Grand potential of free fermions on a three-dimensional net with coordination 3, 6 and 7 at T = 1/2

The infinite net has sites A, B and C in each cell (r₁,r₂,r₃). The bonds are A–B, A–C, A–C(0,−1,−1), B–B(0,1,0), B–B(0,0,1), B–C(−1,0,0), C–C(0,1,0), C–C(0,0,1) and their translates, where a bare letter means cell 0. Spinless fermions hop with the one-particle matrix h, whose elements are −1 on every bond, with site energies 2 on A and 0 on B, C measured from the chemical potential. With Boltzmann's constant 1, bound W = 1/3 − T ln 2 − Ω, where Ω is the grand potential per site.

Bounds are rounded outwards (lower ones down, upper ones up), and the gaps between them come from the printed numbers.

Over h's eigenvalues ε, Ω = ⟨ε⟩/2 − T⟨ln 2cosh(ε/2T)⟩. So W is the mean of g(x) = (1/2) ln cosh(√x) over the spectrum of x = h². As a sum of T ln(1 + x/ν²) over Matsubara frequencies ν, g has derivatives of alternating sign. The absolute entries of h map the site weights (2, 2, 3) to (12, 13, 18), at most 13/2 times as much, so x ≤ 169/4.

Summing the squares in a row of hᵏ gives the diagonal of h²ᵏ.
At A, h²: 2² + 3×1² = 7; h⁴: 7² + 5×2² + 13×1² = 82; h⁶: 20² + 2×15² + 12² + 10×4² + 8×3² + 21×2² + 16×1² = 1326; h⁸: 82² + 2×48² + 2×38² + 30² + 6×29² + 2×28² + 4×24² + 22² + 4×16² + 4×9² + 10×8² + 2×7² + 8×6² + 12×5² + 26×4² + 14×3² + 17×2² + 16×1² = 27822.
At B, h²: 6×1² = 6; h⁴: 6² + 9×2² + 12×1² = 84; h⁶: 16² + 4×14² + 12² + 2×7² + 2×6² + 4×4² + 14×3² + 19×2² + 12×1² = 1632.
At C, h²: 7×1² = 7; h⁴: 7² + 2×3² + 10×2² + 11×1² = 118; h⁶: 4×18² + 16² + 2×15² + 2×7² + 2×6² + 4×5² + 5×4² + 14×3² + 17×2² + 12×1² = 2558.

For k = 0, 1, …, the moments mₖ = ⟨xᵏ⟩ begin 1, 20/3, 284/3, 5516/3, 128516/3, 3329360/3, 92106704/3, 2664682040/3. The means of (169/4 − x)xᵏ begin 427/12, 187, 2161, 34845, 700147, 16186252.

A Gauss, Radau or Lobatto rule replaces the spectrum by a few weighted nodes with the same moments up to order K, fixing none, one or both ends of x's range as nodes. The others are the roots of a polynomial that is orthogonal under the weight which vanishes at those ends. The rule integrates a Hermite interpolant of g, whose remainder has one sign, so rules with a node at 0 give lower bounds and the others upper bounds.
K = 1: Lobatto gives (427/507) g(0) + (80/507) g(169/4), so W ≥ 0.458.
   Gauss gives g(20/3), so W ≤ 0.948.
K = 2: Radau gives (113/213) g(0) + (100/213) g(71/5), so W ≥ 0.721.
   Radau gives 0.9618 g(2244/427) + 0.03815 g(169/4) ≈ 0.774 + 0.111, so W ≤ 0.885.
K = 3: Lobatto gives 0.4592 g(0) + 0.5272 g(2161/187) + 0.01359 g(169/4) ≈ 0 + 0.714 + 0.039, so W ≥ 0.753.
   Gauss, from the roots of 113x² − 2717x + 7416, gives 0.8015 g(3.139) + 0.1985 g(20.90) ≈ 0.444 + 0.385, so W ≤ 0.829.
K = 4: Radau, from the roots of 309x² − 10456x + 63253, gives 0.3604 g(0) + 0.5498 g(7.888) + 0.08978 g(25.95) ≈ 0 + 0.5825 + 0.1976, so W ≥ 0.780.
   Radau, from the roots of 503119x² − 10029531x + 22153128, gives 0.7317 g(2.530) + 0.26241 g(17.405) + 0.005877 g(169/4) ≈ 0.3432 + 0.4565 + 0.0171, so W ≤ 0.817.
K = 5: Lobatto, from the roots of 923047x² − 27813722x + 149421821, gives 0.3343 g(0) + 0.54395 g(6.9970) + 0.11946 g(23.136) + 0.002294 g(169/4) ≈ 0 + 0.5323 + 0.2459 + 0.0067, so W ≥ 0.784.
   Gauss, from the roots of 136790x³ − 5662197x² + 52850263x − 67824984, gives 0.5781 g(1.523) + 0.3658 g(11.46) + 0.05608 g(28.41) ≈ 0.180 + 0.493 + 0.130, so W ≤ 0.803.

Gaps are relative to the last row's midpoint, W ≈ 0.794, and some odd K are skipped.
K | W ≥ | W ≤ | gap/W
6 | 0.7895 | 0.7992 | 1.2%
7 | 0.7909 | 0.7960 | 0.64%
8 | 0.7924 | 0.7952 | 0.35%
10 | 0.79343 | 0.79425 | 0.10%
12 | 0.79370 | 0.79396 | 0.033%
14 | 0.793774 | 0.793855 | 0.010%
These rules and 14 exact moments took 0.4 s. The high-temperature series begins 5/3 − 71/18 + 2758/135 − 546193/3780 ≈ −126.3, with growing terms. At K = 8, knowing only x ≤ 169/2 gives W ≤ 0.7957, and having no ceiling W ≤ 0.7960, which multiply the gap by 1.2 and 1.3.

Now reverse the hopping's sign on the B–B(0,1,0) bonds.
At A, h²: 2² + 3×1² = 7; h⁴: 7² + 5×2² + 13×1² = 82; h⁶: 20² + 2×15² + 12² + 6×4² + 6×3² + 21×2² + 18×1² = 1246.
At B, h²: 6×1² = 6; h⁴: 6² + 7×2² + 12×1² = 76; h⁶: 2×14² + 4×12² + 10×3² + 19×2² + 18×1² = 1152.
At C, h²: 7×1² = 7; h⁴: 7² + 2×3² + 8×2² + 11×1² = 110; h⁶: 2×18² + 2×16² + 2×15² + 12² + 4×5² + 3×4² + 12×3² + 15×2² + 16×1² = 2086.
The moments become 1, 20/3, 268/3, 4484/3, 85444/3, 1781960/3, …, first differing at m₂. With the same K for both models, it takes K = 10 to prove that this lowers Ω, by W ≥ 0.79435 against the old bound, W ≤ 0.79425.